Lower bounds from smaller clusters, for charges (−1, −1, −1, −1, +4) of masses (5, 2, 2, 2, 1)

Five point charges move in continuous three-dimensional space, with H = Σ pᵢ²/2mᵢ + Σᵢ<ⱼ qᵢqⱼ/rᵢⱼ and ħ = 1. Particles 1 to 5 have charges −1, −1, −1, −1, +4 and masses 5, 2, 2, 2, 1. E is the bottom of the spectrum, at zero total momentum. No exclusion principle is imposed, as if identical particles were bosons or all had different internal states. Labels such as 15 name groups of particles. Bound E by splitting H.

Bounds are rounded outwards (lower ones down, upper ones up). Gaps, and percentages of them, come from the printed numbers.

If H is split into pieces, E is at least the sum of their ground energies. An attraction −g/r with kinetic energy νk²/2, where the momentum k is conjugate to the separation, has the ground energy −g²/(2ν). An isolated pair has ν = 1/mᵢ + 1/mⱼ:
attracting pairs | g | ν | energy alone
15 | 4 | 1.2 | −20/3
25, 35, 45 | 4 | 1.5 | −16/3

Drop the repulsions (12, 13, 14, 23, 24, 34) and divide each particle's kinetic energy equally among its attractions. Rounded down, the pairs get ν₁₅ = 0.45; ν₂₅ = ν₃₅ = ν₄₅ = 0.75, so E ≥ −½[16/0.45 + 3 × 16/0.75] ≥ −49.778. Better, particle 5 gives 0.47 to 15, 0.18 to 25, 0.18 to 35 and 0.17 to 45. Then ν₁₅ = ν₄₅ = 0.67; ν₂₅ = ν₃₅ = 0.68, and E ≥ −½[2 × 16/0.67 + 2 × 16/0.68] ≥ −47.411.

At zero total momentum p₁ can be eliminated, and any combination Σcₙpₙ with cⱼ − cᵢ = 1 (and c₁ = 0) is conjugate to the separation of i and j. A semidefinite program picks
k₁₅ = 0.498p₂ + 0.498p₃ + 0.498p₄ + p₅, ν₁₅ = 0.859
k₂₅ = −0.675p₂ + 0.009p₃ + 0.009p₄ + 0.325p₅, ν₂₅ = 1.067
k₃₅ = 0.009p₂ − 0.675p₃ + 0.009p₄ + 0.325p₅, ν₃₅ = 1.067
k₄₅ = 0.009p₂ + 0.009p₃ − 0.675p₄ + 0.325p₅, ν₄₅ = 1.067
To three decimals, Σνk² is 0.699p₂² + 0.699p₃² + 0.699p₄² + 1.197p₅² + 0.4p₂·p₃ + 0.4p₂·p₄ + 0.4p₂·p₅ + 0.4p₃·p₄ + 0.4p₃·p₅ + 0.4p₄·p₅, and twice the kinetic energy is 0.7p₂² + 0.7p₃² + 0.7p₄² + 1.2p₅² + 0.4p₂·p₃ + 0.4p₂·p₄ + 0.4p₂·p₅ + 0.4p₃·p₄ + 0.4p₃·p₅ + 0.4p₄·p₅. Unrounded, the latter minus the former is positive semidefinite. So E ≥ −½[16/0.859 + 3 × 16/1.067] ≥ −31.807.

A triple can also keep part of a repulsion. Each takes a positive part of the kinetic form, which fixes its three ν (rounded here, with their shares of the isolated values; the rest of each is spent in triples that lack that pair). Its energy is at least inf (hφ)/φ for its Hamiltonian h and any φ > 0 (Barta). Here log φ is a polynomial of 255 terms in compactified distances, and Bernstein expansions verify the infimum. With optimized shares:
125 (and likewise 135, 145): potential −(4/3)/r₁₅ − 1.6/r₂₅ + 1/r₁₂, with ν₁₅ = 0.3577 (30%), ν₂₅ = 0.5310 (35%), ν₁₂ = 0.1365 (20%). Its pair 15 alone would have −2.485, and the triple is above −3.4162.
235 (and likewise 245, 345): potential −1.2/r₂₅ − 1.2/r₃₅ + 1/r₂₃, with ν₂₅ = 0.3823 (25%), ν₃₅ = 0.3823 (25%), ν₂₃ = 0.1579 (16%). Its pair 25 alone would have −1.883, and the triple is above −2.2796.
So E ≥ −3 × 3.4162 − 3 × 2.2796 ≥ −17.088.

From above, 300 correlated Gaussians give E ≤ −15.991, in ball arithmetic. Relative to that energy:
pieces | E ≥ | gap | seconds
pairs, equal shares | −49.778 | 211% | –
pairs, tuned shares | −47.411 | 196% | –
pairs, mixed momenta | −31.807 | 99% | 0.02
triples | −17.088 | 6.9% | 63
Thus −17.088 ≤ E ≤ −15.991, from the row for triples. Triples close 93% of the gap that pairs leave.

The rest is uncertified. The triples' own trial energies add up to −17.034, so up to about 4.9% of their gap comes from bounding them, and the rest from the splitting. With the repulsions dropped, the best triples would give about −31.1. In the Gaussian state the repulsion is 5.97 (12, 13, 14) and 4.68 (23, 24, 34), or 67% of the pairs' gap of 15.816. Each triple's mean in that state exceeds its bound. The last column is the loss, relative to |E|, of the best splitting without that triple and its copies.
triple | mean | excess, over all copies | loss without it
125 (×3) | −3.2246 | 0.5748 | 45%
235 (×3) | −2.1058 | 0.5214 | 35%

The relaxations' optimal ⟨1/r⟩, beside the Gaussian state's:
pairs | coupling | pairs' optimum | triples' optimum | Gaussians
12, 13, 14 | +1 | dropped | 1.8 | 1.99
15 | −4 | 4.66 | 3.5 | 3.48
23, 24, 34 | +1 | dropped | 1.4 | 1.56
25, 35, 45 | −4 | 3.75 | 2.5 | 2.39